Consistent marginals for a spin-1 Heisenberg strip with three sites, one triangle and one square per cell

Each cell n ∈ ℤ has spins aₙ, bₙ and cₙ of length 1 (ħ = 1), and

H = Σₙ [aₙ·bₙ + bₙ·cₙ + aₙ·cₙ + bₙ·bₙ₊₁ + cₙ·aₙ₊₁].

Bound the ground-state energy per cell, e, by requiring a cluster's density matrix to look translation invariant.

Gaps and percentages come from the printed, rounded numbers.

On the consecutive sites a₁, b₁, c₁, a₂, b₂, c₂ (written a₁…c₂), sharing each term equally among its copies gives

K = (1/2) (a₁·b₁ + a₂·b₂ + b₁·c₁ + b₂·c₂ + a₁·c₁ + a₂·c₂) + b₁·b₂ + c₁·a₂,

whose translates add up to H. The lowest sectors of K begin at −5.4560 for total spin 0 (15 multiplets), −5.213 for 1 (36) and −4.798 for 2 (40). So e ≥ −5.4560 (bounds are verified and rounded outwards). Averaged over translations, the true state has the same reduced density matrix (marginal) on a₁b₁c₁ and a₂b₂c₂, and minimizing ⟨K⟩ under that condition raises the bound to −5.3988. To see what matters, each row below requires one more operator to have the same mean on all its copies in the cluster. Each was picked for its gain and simplicity, from up to 13 tried at that step.

operator | copies' means in the previous optimal density matrix | e ≥ | part of the full gain so far
aₙ·bₙ | −0.92, −0.19 | −5.4062 | 87%
{bₙ·aₙ, aₙ·cₙ} (anticommutator) | 0.40, 0.13 | −5.3989 | 99.8%

The multipliers of these conditions add terms that cancel between translates. Rounded, they give the certificate

K′ = 0.5 a₁·b₁ + 0.5 a₂·b₂ + 0.5 b₁·c₁ + 0.5 b₂·c₂ + 0.5 a₁·c₁ + 0.5 a₂·c₂ + b₁·b₂ + c₁·a₂ + 0.05 {b₁·a₁, a₁·c₁} − 0.05 {b₂·a₂, a₂·c₂}.

The lowest sectors of K′ begin at −5.39962 for total spin 0, −5.239 for 1 and −4.889 for 2. So e ≥ −5.3997. The last row's −5.3989 uses the multipliers before rounding, and the full −5.3988 uses all the conditions, in separate certificates.

Matrix-product states of bond dimension χ give e ≤ −4.204 (χ = 2), −4.512 (χ = 4), −4.611 (χ = 8), −4.653 (χ = 16) and −4.676 (χ = 32). The best product state found has −3.500, so the correlation energy is about 1.176. The table's three lower bounds impose no condition, equal means for the terms of H, and equal marginals. The gap from the third to −4.676 is given relative to the correlation energy.

best cluster tried of each length | states | no condition | terms of H | marginals | gap | time
a₁…b₂ | 243 | −5.792 | −5.4062 | −5.403 | 62% | 0.6 s
a₁…c₂ | 729 | −5.4560 | −5.4062 | −5.3988 | 61% | 0.3 s
b₁…b₃ | 2187 | −5.766 | −4.983 | −4.975 | 25% | 0.6 s
a₁…b₃ | 6561 | −5.193 | −4.898 | −4.868 | 16% | 7 s

Hence −4.868 ≤ e ≤ −4.676. The lower bound comes from the marginals on a₁…b₃, by a separate certificate that is not printed. On a₁…b₃, operators outside H close 14% of the gap left at −4.898.

uncertified mean | optimum on 6 spins | on 8 | trial state
aₙ·bₙ | −0.515 | −0.669 | −0.714
bₙ·cₙ | −0.515 | −0.628 | −0.714
aₙ·cₙ | −0.942 | −0.674 | −0.448
bₙ·bₙ₊₁ | −1.785 | −1.318 | −1.176
cₙ·aₙ₊₁ | −1.641 | −1.579 | −1.624
{bₙ·aₙ, aₙ·cₙ} | 0.208 | 0.036 | −0.303

The optimum has entropy under 0.01 bits on a₁…c₂ but 3.70 on a₁b₁c₁, a drop that no translation-invariant state can have. On a₁…b₃ the drop is 0.98 bits.